Energy bounds for the spin-½ Ising–XX chain with bonds from the substitution A → AAB, B → ABA

An infinite chain has spins Sₙ of length ½ (ħ = 1). A bond of type A adds SᶻₙSᶻₙ₊₁ to H, and one of type B adds 0.5 (SˣₙSˣₙ₊₁ + SʸₙSʸₙ₊₁). The letters are those of the infinite word that A → AAB, B → ABA generates. Bound the ground-state energy per site, e.

Bounds are rounded outwards (lower ones down, upper ones up). Gaps come from the printed bounds.

The word begins AABAABABAAABAABABAAABABA. The letter counts transform by [[2, 2], [1, 1]], with leading eigenvalue 3, so A and B have frequencies 2/3 and 1/3. Counting longer words in the substituted ones gives theirs likewise. Share each term equally among the windows of three spins that hold it. H is the sum of the windows' operators, so e is at least the mean of their lowest levels.

bonds | frequency | operator | lowest level
AA | 1/3 | 0.5 Sᶻ₁Sᶻ₂ + 0.5 Sᶻ₂Sᶻ₃ | −0.25
AB | 1/3 | 0.5 Sᶻ₁Sᶻ₂ + 0.25 (Sˣ₂Sˣ₃ + Sʸ₂Sʸ₃) | −√2/8 ≈ −0.1768
BA | 1/3 | 0.25 (Sˣ₁Sˣ₂ + Sʸ₁Sʸ₂) + 0.5 Sᶻ₂Sᶻ₃ | −√2/8 ≈ −0.1768

So e ≥ −0.2012.

On four spins equal shares give −0.2001. Shares may depend on the word, if they still add up along the chain. These optimized and rounded ones do better:

bonds | frequency | operator | lowest level
AAA | 1/9 | Sᶻ₂Sᶻ₃ | −0.25
AAB | 2/9 | Sᶻ₂Sᶻ₃ + 0.25 (Sˣ₃Sˣ₄ + Sʸ₃Sʸ₄) | −√5/8 ≈ −0.2795
ABA | 1/3 | 0 | 0
BAA | 2/9 | 0.25 (Sˣ₁Sˣ₂ + Sʸ₁Sʸ₂) + Sᶻ₂Sᶻ₃ | −√5/8 ≈ −0.2795
BAB | 1/9 | 0.25 (Sˣ₁Sˣ₂ + Sʸ₁Sʸ₂) + Sᶻ₂Sᶻ₃ + 0.25 (Sˣ₃Sˣ₄ + Sʸ₃Sʸ₄) | −√2/4 ≈ −0.3536

So e ≥ −0.1913.

On five spins equal shares give −0.1949. These optimized and rounded ones do better:

bonds | frequency | operator | lowest level
AAAB | 1/9 | 0.5 Sᶻ₂Sᶻ₃ + 0.6 Sᶻ₃Sᶻ₄ + 0.15 (Sˣ₄Sˣ₅ + Sʸ₄Sʸ₅) | −(5 + 3√5)/40 ≈ −0.2927
AABA | 2/9 | 0.25 Sᶻ₂Sᶻ₃ + 0.1 (Sˣ₃Sˣ₄ + Sʸ₃Sʸ₄) + 0.15 Sᶻ₄Sᶻ₅ | −√5/20 ≈ −0.1118
ABAA | 2/9 | 0.15 Sᶻ₁Sᶻ₂ + 0.1 (Sˣ₂Sˣ₃ + Sʸ₂Sʸ₃) + 0.25 Sᶻ₃Sᶻ₄ | −√5/20 ≈ −0.1118
ABAB | 1/9 | 0.15 Sᶻ₁Sᶻ₂ + 0.15 (Sˣ₂Sˣ₃ + Sʸ₂Sʸ₃) + 0.35 Sᶻ₃Sᶻ₄ + 0.1 (Sˣ₄Sˣ₅ + Sʸ₄Sʸ₅) | −0.1668
BAAA | 1/9 | 0.15 (Sˣ₁Sˣ₂ + Sʸ₁Sʸ₂) + 0.6 Sᶻ₂Sᶻ₃ + 0.5 Sᶻ₃Sᶻ₄ | −(5 + 3√5)/40 ≈ −0.2927
BAAB | 1/9 | 0.15 (Sˣ₁Sˣ₂ + Sʸ₁Sʸ₂) + 0.6 Sᶻ₂Sᶻ₃ + 0.6 Sᶻ₃Sᶻ₄ + 0.15 (Sˣ₄Sˣ₅ + Sʸ₄Sʸ₅) | −3√5/20 ≈ −0.3354
BABA | 1/9 | 0.1 (Sˣ₁Sˣ₂ + Sʸ₁Sʸ₂) + 0.35 Sᶻ₂Sᶻ₃ + 0.15 (Sˣ₃Sˣ₄ + Sʸ₃Sʸ₄) + 0.15 Sᶻ₄Sᶻ₅ | −0.1668

So e ≥ −0.1891.

From above, cut the chain into blocks in symmetrized ground states, so that cut bonds average to zero. For example, open blocks have ground energies −0.250 for A, −0.250 for B, −0.750 for AAA, −0.604 for AAB, −0.559 for ABA and −0.559 for BAB. Optimized cuts give e ≤ −0.124 for blocks of up to 2 spins, −0.166 for 4, −0.175 for 6, −0.176 for 8, −0.1801 for 10, −0.1813 for 12 and −0.1822 for 14. With up to six, the main blocks are ABAAA (30% of the spins), AABAA (22%) and AABA (18%). After 6 substitutions A and B become blocks of 729 and 729 spins that tile the chain with the frequencies of A and B. On them, matrix-product states of bond dimension 16 have energies of at most −136.092 and −136.224, so the mean energy over the mean length gives e ≤ −0.18674.

In the optimized lower bounds below, each window may pass to the next any operator on their common spins, which can beat the shares printed above. A gap is the distance to −0.18674, as a fraction of |e| ≈ 0.18674.

spins | words | equal shares | gap | optimized | gap | time
3 | 3 | −0.2012 | 7.7% | −0.2012 | 7.7% | 0.07 s
4 | 5 | −0.2001 | 7.2% | −0.1913 | 2.4% | 0.2 s
5 | 7 | −0.1949 | 4.4% | −0.1891 | 1.3% | 0.3 s
6 | 9 | −0.1934 | 3.6% | −0.18695 | 0.11% | 0.9 s
7 | 11 | −0.1923 | 3.0% | −0.18695 | 0.11% | 10 s

Hence −0.18695 ≤ e ≤ −0.18674. The lower bound comes from the optimized windows of six spins in this table, by a separate certificate that is not printed.